Delsarte–Yudin bounds for 31 pure states on ℂP³ with the Riesz repulsion 1/r^(3/2)

N = 31 pure states of a system with 4 levels act as classical particles. Unit vectors x and y have the distance r = √(1 − |⟨x,y⟩|²). The energy E sums 1/r^(3/2) over all 465 pairs, and E₀ is its minimum.

Bounds are rounded outwards (lower ones down, upper ones up). Gaps come from the printed bounds, and shares of the gap are rounded so that they add up.

With t = |⟨x,y⟩|², a pair has f(t) = 1/(1 − t)^(3/4). The zonal polynomials of ℂP³ are P₁ = (4t − 1)/3, P₂ = (15t² − 10t + 1)/6, P₃ = (56t³ − 63t² + 18t − 1)/10, P₄ = (210t⁴ − 336t³ + 168t² − 28t + 1)/15, … By the addition theorem, each structure factor S_k = 1 + (2/31) Σ_pairs P_k(t) is a sum of squares. For h = Σ c_k P_k,
E = 480.5 c₀ − 15.5 h(1) + Σ_pairs (f − h) + 15.5 Σ_(k≥1) c_k S_k,
so E₀ ≥ 480.5 c₀ − 15.5 h(1) if h ≤ f and c₁, c₂, … ≥ 0.

Where should h touch f? The uniform moments are ⟨t^j⟩ = 1/4, 1/10, 1/20, … If S₁ to S_m vanished, a particle's 30 partners would have Σ t^j = 31⟨t^j⟩ − 1 = 27/4, 21/10, 11/20, … up to j = m. Rule m, the Gauss or Radau quadrature for these sums, puts w partners at each root t of a polynomial. As f's derivatives are nonnegative, its Hermite interpolant there is an h ≤ f. Each has c_k ≥ 0, and proves E₀ ≥ 15.5 Σ w f. The last column is the rule's own 1 + Σ w P_(m+1)(t), which no real configuration can make negative. All entries are calculated from the unrounded t and w.
m | polynomial | t (w) | f(t) | lower bound | S_(m+1)
1 | 40t − 9 | 9/40 (30) | 1.211 | 562.9 | −1.5
2 | t(45t − 14) | 0 (8.3), 0.311 (21.7) | 1.000, 1.322 | 573.447 | 0.58
At m = 3, 75t² − 10t − 3 has a root outside (0, 1). Rule 2 has S₄ = 2.1, S₅ = 0.18, S₆ = 1.2, S₇ = 1.0, S₈ = 1.1, and nothing negative up to k = 14, so by duality those degrees add nothing.

For an explicit h of degree 2, round the nodes to 0, 0.3, 0.3 (doubled where h is tangent). Calculated unrounded and shown to 5 decimals, f's divided differences are
order 0: 1, 1.3067, 1.3067
order 1: 1.02234, 1.40004
order 2: 1.25899
h = 1 + 1.02234t + 1.25899t(t − 0.3)
= 1 + 0.64464t + 1.25899t²
= 1.28706 + 1.11298 P₁ + 0.5036 P₂.
Here f − h = t(t − 0.3)² f⁽³⁾(ξ)/6 ≥ 0, h(1) = 2.90364 and E₀ ≥ 573.42.

The best of 1000 numerical descents has, numerically, 10 kinds of site, with t from 0 to 0.512. Its verified energy gives 573.447 ≤ E₀ ≤ 574.277. Random positions average 620.00, so the correlation energy (the amount that the upper bound saves) is 45.72. Relative to the correlation energy, the gap is 25% at degree 1 and 1.8% at 2.

Of the remaining gap of 0.830, Σ (f − h) supplies 83.0% (all shares are uncertified, and from unrounded values). Here the trial's pairs are assigned to the relaxed optimum's nearest shell in t:
r | partners, relaxed | partners, trial | share of gap
0.830 | 21.7 | 21.16 | 58.0%
1.000 | 8.30 | 8.84 | 25.0%
The S_k supply 17.0%. Forbidding P_k at degree 2 adds the last column to the relative gap. A 0 means zero within the solvers' tolerance.
k | c_k | relaxed S_k | trial S_k | share of gap | loss
1 | 1.12 | 0 | 0.0017 | 3.7% | 237%
2 | 0.518 | 0 | 0.014 | 13.3% | 23%

No slack term can exceed the gap, so a ground state has every r ≥ 0.46 (by interval bounds on the last f − h; the trial's least is 0.699) and S₁ ≤ 0.830/(15.5c₁) ≤ 0.048.